Which excitation classes a density-matrix bound needs: HSiAs, (10e, 9o)

The model geometry is linear, with these bond lengths in Å: Si–As 2.05; Si–H 1.49. H is the Coulomb Hamiltonian of 10 electrons in the 9 natural orbitals of a ¹A₁ CASSCF/def2-SVP solution, with 19 inner orbitals (10 a₁, 1 a₂, 4 b₁, 4 b₂) kept full. This finite model is defined by its integrals in double precision, and its lower bounds say nothing about the continuum.

Orbitals (C2v labels; main atomic weights):
1 (a₁): mainly s (σ); As 4s 78%, Si 3s 11%
2 (a₁): σ(Si–H); H 1s 43%, Si 3s 31%
3 (a₁): σ(Si–As); As 4p 52%, Si 3p 18%
4 (b₁), 5 (b₂): π(Si–As); As 4p 57%, Si 3p 42%
6 (b₁), 7 (b₂): π*(Si–As); Si 3p 56%, As 4p 43%
8 (a₁): σ*(Si–As, Si–H); Si 3s 42%, As 4p 29%
9 (a₁): σ*(Si–As, Si–H); Si 3p 46%, H 1s 24%

The determinant Φ with occupations |222220000⟩ lies at −2523.2719 hartree. E is H's lowest singlet eigenvalue, in millihartree (mEh) from there, and −E will be called the correlation energy. If operators are sorted by whether each index is filled or empty in Φ, which classes tighten the lower bound?

Energy bounds are rounded outwards (lower ones down, upper ones up). The gaps and percentages that follow come from the printed numbers.

⟨H⟩ is linear in the one- and two-electron density matrices (the moments), so its minimum under conditions that every state obeys is a lower bound, here certified in interval arithmetic. The minimizing moments are called the optimum. With annihilators a, occupations n = a†a and their total N, ⟨B†B⟩ ≥ 0 for any linear combination B of monomials aa (D), a†a† (Q) or a†a (G). For aaa (T1) or a†aa (T2), the three-electron terms cancel in ⟨B†B + BB†⟩ ≥ 0. The moments are spin-invariant, and obey the sum rules ⟨X(N − 10)⟩ = ⟨XS_z⟩ = 0 for X = 1 or a†a.

Full CI (1,436 ¹A₁ functions) gives a state Ψ with the leading weights |222220000⟩ 0.873, |222111100⟩ 0.022, |222200200⟩ 0.022, |222022000⟩ 0.022, |221121010⟩ 0.010, |221210110⟩ 0.010 and occupations 1.993, 1.973, 1.950, 1.907, 1.907, 0.098, 0.098, 0.058, 0.015. Ψ proves E ≤ −105.115 and is numerically exact, so a lower bound's gap to that is its own slack. DQG gives E ≥ −123.14 in 0.2 s, a gap of 18.025 mEh, or 17% of the correlation energy.

Write o for an annihilator on the filled orbitals 1, 2, 3, 4 and 5, and v for one on the empty 6, 7, 8 and 9. The column Φ has ⟨B†B⟩, or ⟨B†B + BB†⟩, in Φ for a monomial B on distinct spin orbitals. Moments are uncertified. Barring one class of monomials from the B of DQG gives:
class | monomials | Φ | E ≥ without it | factor on the gap
oo (D) | C(10,2) = 45 | 1 | −125.8 | ×1.15
ov (D) | 10×8 = 80 | 0 | −124.04 | ×1.05
vv (D) | C(8,2) = 28 | 0 | −125.9 | ×1.15
o†o† (Q) | C(10,2) = 45 | 0 | −141.9 | ×2.04
o†v† (Q) | 10×8 = 80 | 0 | −130.6 | ×1.41
v†v† (Q) | C(8,2) = 28 | 1 | −138.1 | ×1.83
o†o (G) | 10×10 = 100 | 0 | −225.0 | ×6.65
o†v (G) | 10×8 = 80 | 0 | −614 | ×28.2
v†o (G) | 8×10 = 80 | 1 | −548 | ×24.6
v†v (G) | 8×8 = 64 | 0 | −204.2 | ×5.50

Without vv, the optimum violates D, for example on orbitals 4 [π(Si–As)] and 6, 7 [π*(Si–As)]. Take B₁ = a₄↓a₄↑, B₂ = a₇↓a₇↑ and B₃ = a₆↓a₆↑.
rounded mean of | Ψ | optimum
B₁†B₁ = n₄↑n₄↓ | 0.934 | 0.928
B₂†B₂ = n₇↑n₇↓ | 0.030 | 0.031
B₃†B₃ = n₆↑n₆↓ | 0.030 | 0.031
B₁†B₂ = a†₄↑a†₄↓a₇↓a₇↑ | −0.014 | −0.005
B₁†B₃ = a†₄↑a†₄↓a₆↓a₆↑ | −0.153 | −0.163
B₂†B₃ = a†₇↑a†₇↓a₆↓a₆↑ | 0.007 | −0.019
For B = B₁ + 3B₂ + 5B₃, the last column gives ⟨B†B⟩ = 0.928 + 9×0.031 + 25×0.031 − 6×0.005 − 10×0.163 − 30×0.019 = −0.248, against 0.550 in Ψ.

Without o†o†, the optimum violates Q, for example on orbitals 4, 5 [π(Si–As)]. Take B₁ = a†₅↑a†₅↓ and B₂ = a†₄↑a†₄↓.
rounded mean of | Ψ | optimum
B₁†B₁ = (1−n₅↑)(1−n₅↓) = 1 − n₅↑ − n₅↓ + n₅↑n₅↓ | 0.027 | 0.019
B₂†B₂ = (1−n₄↑)(1−n₄↓) = 1 − n₄↑ − n₄↓ + n₄↑n₄↓ | 0.027 | 0.019
B₁†B₂ = a₅↓a₅↑a†₄↑a†₄↓ = a†₄↑a†₄↓a₅↓a₅↑ | 0.005 | −0.039
In the last column the cross term's size exceeds the Cauchy–Schwarz limit √(0.019×0.019) = 0.019. For B = B₁ + B₂, ⟨B†B⟩ = 0.019 + 0.019 − 2×0.039 = −0.040, against 0.064 in Ψ.

Without o†v, the optimum violates G, for example on orbitals 4, 5 [π(Si–As)] and 6, 7 [π*(Si–As)]. Take B₁ = a†₇↑a₅↑, B₂ = a†₄↑a₆↑ and B₃ = a†₄↓a₆↓.
rounded mean of | Ψ | optimum
B₁†B₁ = n₅↑(1−n₇↑) = n₅↑ − n₅↑n₇↑ | 0.946 | 0.751
B₂†B₂ = (1−n₄↑)n₆↑ = n₆↑ − n₄↑n₆↑ | 0.041 | 0.226
B₃†B₃ = (1−n₄↓)n₆↓ = n₆↓ − n₄↓n₆↓ | 0.041 | 0.226
B₁†B₂ = a†₅↑a₇↑a†₄↑a₆↑ = a†₄↑a†₅↑a₇↑a₆↑ | 0.039 | 0.412
B₁†B₃ = a†₅↑a₇↑a†₄↓a₆↓ = a†₄↓a†₅↑a₇↑a₆↓ | 0.089 | 0.411
B₂†B₃ = a†₆↑a₄↑a†₄↓a₆↓ = −a†₄↓a†₆↑a₆↓a₄↑ | 0.011 | −0.002
For B = B₁ − B₂ − B₃, the last column gives ⟨B†B⟩ = 0.751 + 0.226 + 0.226 − 2×0.412 − 2×0.411 − 2×0.002 = −0.447, against 0.794 in Ψ.

Now add one three-index class to DQG. An eigenvalue is the least value of a condition's mean square over B with coefficients of norm 1, here at the DQG optimum (– if above −10⁻⁵).
class | monomials | Φ | eigenvalue | E ≥ | gap closed
ooo (T1) | C(10,3) = 120 | 1 | – | −123.14 | 0%
oov (T1) | C(10,2)×8 = 360 | 0 | −0.0096 | −120.57 | 14%
ovv (T1) | 10×C(8,2) = 280 | 0 | −0.0066 | −121.12 | 11%
vvv (T1) | C(8,3) = 56 | 1 | – | −123.14 | 0%
o†oo (T2) | 10×C(10,2) = 450 | 0 | −0.0080 | −122.55 | 3.3%
o†ov (T2) | 10×10×8 = 800 | 0 | −0.011 | −118.87 | 24%
o†vv (T2) | 10×C(8,2) = 280 | 1 | – | −123.14 | 0%
v†oo (T2) | 8×C(10,2) = 360 | 1 | – | −123.14 | 0%
v†ov (T2) | 8×10×8 = 640 | 0 | −0.0086 | −121.64 | 8.3%
v†vv (T2) | 8×C(8,2) = 224 | 0 | −0.00009 | −123.14 | 0%

Within o†ov, the DQG optimum violates T2, for example on orbitals 2 [σ(Si–H)], 3 [σ(Si–As)] and 8, 9 [σ*(Si–As, Si–H)]. Take B₁ = a†₃↓a₈↑a₂↑, B₂ = a†₂↓a₈↑a₃↑ and B₃ = a†₃↓a₉↑a₂↑, with {B₂†, B₃} = 0 (braces are anticommutators).
rounded mean of | Ψ | DQG
{B₁†, B₁} = n₂↑(1−n₃↓)n₈↑ + (1−n₂↑)n₃↓(1−n₈↑) = n₃↓ − n₂↑n₃↓ + n₂↑n₈↑ − n₃↓n₈↑ | 0.0122 | 0.0106
{B₂†, B₂} = (1−n₂↓)n₃↑n₈↑ + n₂↓(1−n₃↑)(1−n₈↑) | 0.0123 | 0.0087
{B₃†, B₃} = n₂↑(1−n₃↓)n₉↑ + (1−n₂↑)n₃↓(1−n₉↑) | 0.0086 | 0.0061
{B₁†, B₂} = −[n₈↑ + (1−n₈↑)]a†₂↑a†₂↓a₃↓a₃↑ = −a†₂↑a†₂↓a₃↓a₃↑ | −0.0054 | −0.0090
{B₁†, B₃} = [n₂↑(1−n₃↓) − (1−n₂↑)n₃↓]a†₈↑a₉↑ = (n₂↑ − n₃↓)a†₈↑a₉↑ | 0.0055 | 0.0059
For B = B₁ + B₂ − B₃, the last column gives ⟨B†B + BB†⟩ = 0.0106 + 0.0087 + 0.0061 − 2×0.0090 − 2×0.0059 = −0.0044, against 0.0113 in Ψ. Alone, this 3×3 block gives E ≥ −123.08, closing 0.3% of the gap.

Two classes in the same B also bring their cross terms. The best six of the 21 pairs within T1 or T2:
pair | their separate shares | E ≥ | gap closed
o†ov with v†oo | 24% and 0% | −115.99 | 40%
o†ov with v†vv | 24% and 0% | −117.10 | 34%
o†oo with v†ov | 3.3% and 8.3% | −117.18 | 33%
o†ov with v†ov | 24% and 8.3% | −117.42 | 32%
ooo with ovv | 0% and 11% | −117.70 | 30%
oov with ovv | 14% and 11% | −117.70 | 30%

Across o†ov and v†oo, the DQG optimum violates T2, for example on orbitals 2 [σ(Si–H)], 3 [σ(Si–As)] and 8, 9 [σ*(Si–As, Si–H)]. Take B₁ = a†₉↓a₃↑a₂↑, B₂ = a†₃↓a₈↑a₂↑ and B₃ = a†₂↓a₈↑a₃↑.
rounded mean of | Ψ | DQG
{B₁†, B₁} = n₂↑n₃↑(1−n₉↓) + (1−n₂↑)(1−n₃↑)n₉↓ = n₉↓ + n₂↑n₃↑ − n₂↑n₉↓ − n₃↑n₉↓ | 0.9599 | 0.9608
{B₂†, B₂} = n₂↑(1−n₃↓)n₈↑ + (1−n₂↑)n₃↓(1−n₈↑) | 0.0122 | 0.0106
{B₃†, B₃} = (1−n₂↓)n₃↑n₈↑ + n₂↓(1−n₃↑)(1−n₈↑) | 0.0123 | 0.0087
{B₁†, B₂} = −[n₂↑ + (1−n₂↑)]a†₃↑a†₃↓a₉↓a₈↑ = −a†₃↑a†₃↓a₉↓a₈↑ | 0.0113 | 0.0171
{B₁†, B₃} = [n₃↑ + (1−n₃↑)]a†₂↑a†₂↓a₉↓a₈↑ = a†₂↑a†₂↓a₉↓a₈↑ | 0.0390 | 0.0449
{B₂†, B₃} = −[n₈↑ + (1−n₈↑)]a†₂↑a†₂↓a₃↓a₃↑ = −a†₂↑a†₂↓a₃↓a₃↑ | −0.0054 | −0.0090
For B = B₁ − 9B₂ − 11B₃, the last column gives ⟨B†B + BB†⟩ = 0.9608 + 81×0.0106 + 121×0.0087 − 18×0.0171 − 22×0.0449 − 198×0.0090 = −0.2055, against 1.3058 in Ψ. Alone, this 3×3 block gives E ≥ −123.11, closing 0.2% of the gap.

Across o†ov and v†vv, the DQG optimum violates T2, for example on orbitals 3 [σ(Si–As)], 4 [π(Si–As)], 6, 7 [π*(Si–As)] and 8 [σ*(Si–As, Si–H)]. Take B₁ = a†₄↓a₆↑a₃↑, B₂ = a†₇↓a₈↑a₇↑ and B₃ = a†₆↓a₈↑a₆↑, with {B₁†, B₂} = 0.
rounded mean of | Ψ | DQG
{B₁†, B₁} = n₃↑(1−n₄↓)n₆↑ + (1−n₃↑)n₄↓(1−n₆↑) = n₄↓ − n₃↑n₄↓ + n₃↑n₆↑ − n₄↓n₆↑ | 0.0432 | 0.0496
{B₂†, B₂} = n₇↑(1−n₇↓)n₈↑ + (1−n₇↑)n₇↓(1−n₈↑) | 0.0151 | 0.0139
{B₃†, B₃} = n₆↑(1−n₆↓)n₈↑ + (1−n₆↑)n₆↓(1−n₈↑) | 0.0151 | 0.0139
{B₁†, B₃} = −[n₆↑ + (1−n₆↑)]a†₃↑a†₆↓a₈↑a₄↓ = −a†₃↑a†₆↓a₈↑a₄↓ | −0.0133 | −0.0161
{B₂†, B₃} = [n₈↑ + (1−n₈↑)]a†₆↓a†₇↑a₇↓a₆↑ = a†₆↓a†₇↑a₇↓a₆↑ | −0.0088 | −0.0139
For B = B₁ + 2B₂ + 2B₃, the last column gives ⟨B†B + BB†⟩ = 0.0496 + 4×0.0139 + 4×0.0139 − 4×0.0161 − 8×0.0139 = −0.0148, against 0.0404 in Ψ. Alone, this 3×3 block gives E ≥ −123.02, closing 0.7% of the gap.

From the best pair, classes are added according to the eigenvalue that they expose at the last optimum.
added | eigenvalue | spin-adapted operators | E ≥ | gap over −E | DQG gap closed | seconds
o†ov, v†oo | −0.014 | 440 | −115.99 | 10% | 40% | 0.5
v†vv | −0.0052 | 528 | −112.58 | 7.1% | 59% | 0.7
v†ov | −0.0044 | 768 | −110.07 | 4.7% | 73% | 1.6
o†oo | −0.0018 | 943 | −107.43 | 2.2% | 87% | 2.7
o†vv | −0.00050 | 1053 | −106.259 | 1.1% | 94% | 3.1
ooo, oov, ovv, vvv | not calculated | 1377 | −106.259 | 1.1% | 94% | 3.4

With 32% of the operators, o†ov and v†oo bring 42% of what all of T1 and T2 bring.